Anticommuting sets for the XY model in a field on an infinite chain of period two

Each site has a spin ½ with Pauli matrices X, Y, Z, and a string is a product of these. H is the sum of h over all shifts of the site numbers by multiples of 2. Enclose the ground-state energy per cell, e₀, for
  (a) h = −2X₁X₂ − X₂X₃ − Y₁Y₂ − 2Y₂Y₃ − 5X₁ − 5X₂
  (b) h = −2X₁X₂ − 3X₂X₃ − 4Y₁Y₂ − 4Y₂Y₃ − 2Z₁ − Z₂
  (c) h = 4X₁X₂ + 4X₂X₃ + 3Y₁Y₂ + 3Y₂Y₃ − Z₁ − Z₂
  (d) h = −2X₁X₂ − X₂X₃ − 2Y₁Y₂ − 2Y₂Y₃ − Z₁ − 4Z₂

Bounds are rounded outwards (lower ones down, upper ones up). Percentages come from the rounded numbers as printed.

(a) Giving each term its own lowest eigenvalue, e₀ ≥ −16. After averaging the state over shifts, a string and its shifts have the same mean. These terms anticommute:
  X₁X₂ with Y₂Y₃
  X₂X₃ with Y₁Y₂, Y₃Y₄
  Y₁Y₂ with X₁, X₂
  Y₂Y₃ with X₂, X₃X₄, X₃
A sum Σ aP of mutually anticommuting strings squares to Σ a², so it is at least −√(Σ a²). Splitting the terms into such groups,
  −5X₁ − Y₁Y₂ ≥ −√(25 + 1) = −√26
  −5X₂ − 2Y₂Y₃ ≥ −√(25 + 4) = −√29
  −2X₁X₂ − X₂X₃ ≥ −3 (term by term)
and e₀ ≥ −3 − √26 − √29 ≥ −13.4842.

Putting a = ⟨P⟩ gives Σ⟨P⟩² ≤ 1 on any such set. These inequalities can be added with weights, even where the sets overlap. The weighted sets
  3 × {Y₁Y₂, X₁}
  1 × {X₂X₃, Y₁Y₂}
  2 × {X₁X₂, Y₂Y₃}
  5 × {Y₂Y₃, X₂}
  2 × {Y₂Y₃, X₃}
add up to 2⟨X₁X₂⟩² + ⟨X₂X₃⟩² + 4⟨Y₁Y₂⟩² + 9⟨Y₂Y₃⟩² + 5⟨X₁⟩² + 5⟨X₂⟩² ≤ 13. By Cauchy–Schwarz, with each squared coupling divided by its coefficient in that sum,
  ⟨h⟩² ≤ 13·(4/2 + 1 + 1/4 + 4/9 + 25/5 + 25/5) = 6409/36,
so e₀ ≥ −13.3428.

For an upper bound, take the state (unnormalized, with Z = 1 on ↑), repeated every two sites:
  6|↑↑⟩ + 7|↑↓⟩ + 7|↓↑⟩ + 6|↓↓⟩ on sites 2 and 3, with ⟨X₂⟩ = ⟨X₃⟩ = 84/85, ⟨Y₂⟩ = ⟨Y₃⟩ = 0, ⟨X₂X₃⟩ = 1, ⟨Y₂Y₃⟩ = 13/85
A term's mean is the product of its parts' means in the blocks. This gives ⟨h⟩ = −2·(84/85)·(84/85) − 1 − 2·(13/85) − 5·(84/85) − 5·(84/85) ≤ −13.1414.

Hence −13.3428 ≤ e₀ ≤ −13.1414, a gap of 1.5% of the trial energy's depth below the spectrum's mean (at 0). A ring of 12 sites gives −13.185 (uncertified).

(b) Term by term, e₀ ≥ −16. These terms anticommute:
  X₁X₂ with Y₂Y₃, Z₁, Z₂
  X₂X₃ with Y₁Y₂, Z₂, Y₃Y₄, Z₃
  Y₁Y₂ with Z₁, Z₂
  Y₂Y₃ with Z₂, X₃X₄, Z₃
Grouping the terms,
  −2X₁X₂ − Z₂ − 4Y₂Y₃ ≥ −√(4 + 1 + 16) = −√21
  −3X₂X₃ − 2Z₃ − 4Y₃Y₄ ≥ −√(9 + 4 + 16) = −√29
and e₀ ≥ −√21 − √29 ≥ −9.9678.

The weighted sets
  5 × {X₂X₃, Y₁Y₂, Z₂}
  7 × {Y₂Y₃, X₃X₄, Z₃}
  3 × {X₂X₃, Y₃Y₄, Z₃}
add up to 7⟨X₁X₂⟩² + 8⟨X₂X₃⟩² + 8⟨Y₁Y₂⟩² + 7⟨Y₂Y₃⟩² + 10⟨Z₁⟩² + 5⟨Z₂⟩² ≤ 15. By Cauchy–Schwarz,
  ⟨h⟩² ≤ 15·(4/7 + 9/8 + 16/8 + 16/7 + 4/10 + 1/5) = 5529/56,
so e₀ ≥ −9.9365.

For an upper bound, take the state, repeated every two sites:
  −5i|↑↑⟩ + 5|↑↓⟩ + 6|↓↑⟩ + 3i|↓↓⟩ on sites 2 and 3, with ⟨X₂⟩ = ⟨X₃⟩ = 0, ⟨Y₂⟩ = ⟨Y₂Y₃⟩ = 18/19, ⟨Z₂⟩ = 1/19, ⟨Y₃⟩ = 86/95, ⟨Z₃⟩ = 27/95, ⟨X₂X₃⟩ = 6/19
This gives ⟨h⟩ = −3·(6/19) − 4·(86/95)·(18/19) − 4·(18/19) − 2·(27/95) − 1/19 ≤ −8.7883.

Hence −9.9365 ≤ e₀ ≤ −8.7883, a gap of 13% of the trial energy's depth below the spectrum's mean (at 0). A ring of 12 sites gives −9.098.

(c) Term by term, e₀ ≥ −16. Grouping the terms,
  4X₁X₂ − Z₂ + 3Y₂Y₃ ≥ −√(16 + 1 + 9) = −√26
  4X₂X₃ − Z₃ + 3Y₃Y₄ ≥ −√(16 + 1 + 9) = −√26
and e₀ ≥ −2√26 ≥ −10.1981.

For an upper bound, take the state, repeated every two sites:
  4|↑↑⟩ − 5|↑↓⟩ + 5|↓↑⟩ − 3|↓↓⟩ on sites 2 and 3, with ⟨X₂⟩ = 14/15, ⟨Y₂⟩ = ⟨Y₃⟩ = 0, ⟨Z₂⟩ = ⟨Z₃⟩ = 7/75, ⟨X₃⟩ = −14/15, ⟨X₂X₃⟩ = −74/75, ⟨Y₂Y₃⟩ = −26/75
This gives ⟨h⟩ = 4·(−14/15)·(14/15) + 4·(−74/75) + 3·(−26/75) − 7/75 − 7/75 = −1948/225 ≤ −8.6577.

Hence −10.1981 ≤ e₀ ≤ −8.6577, a gap of 18% of the trial energy's depth below the spectrum's mean (at 0). A ring of 12 sites gives −9.270.

(d) Term by term, e₀ ≥ −12. Grouping the terms,
  −2X₁X₂ − 4Z₂ − 2Y₂Y₃ ≥ −√(4 + 16 + 4) = −2√6
  −X₂X₃ − Z₃ − 2Y₃Y₄ ≥ −√(1 + 1 + 4) = −√6
and e₀ ≥ −3√6 ≥ −7.3485.

The weighted sets
  4 × {X₂X₃, Y₁Y₂, Z₂}
  3 × {X₁X₂, Y₂Y₃, Z₂}
  2 × {Y₂Y₃, X₃X₄, Z₃}
add up to 5⟨X₁X₂⟩² + 4⟨X₂X₃⟩² + 4⟨Y₁Y₂⟩² + 5⟨Y₂Y₃⟩² + 2⟨Z₁⟩² + 7⟨Z₂⟩² ≤ 9. By Cauchy–Schwarz,
  ⟨h⟩² ≤ 9·(4/5 + 1/4 + 4/4 + 4/5 + 1/2 + 16/7) = 7101/140,
so e₀ ≥ −7.1219.

For an upper bound, take the state, repeated every two sites:
  5|↑↑⟩ − 3i|↑↓⟩ − 5i|↓↑⟩ − |↓↓⟩ on sites 1 and 2, with ⟨X₁⟩ = ⟨X₂⟩ = 0, ⟨Y₁⟩ = −14/15, ⟨Z₁⟩ = 2/15, ⟨Y₂⟩ = −2/3, ⟨Z₂⟩ = ⟨Y₁Y₂⟩ = 2/3, ⟨X₁X₂⟩ = 1/3
This gives ⟨h⟩ = −2·(1/3) − 2·(2/3) − 2·(−2/3)·(−14/15) − 2/15 − 4·(2/3) = −272/45 ≤ −6.0444.

Hence −7.1219 ≤ e₀ ≤ −6.0444, a gap of 18% of the trial energy's depth below the spectrum's mean (at 0). A ring of 12 sites gives −6.170.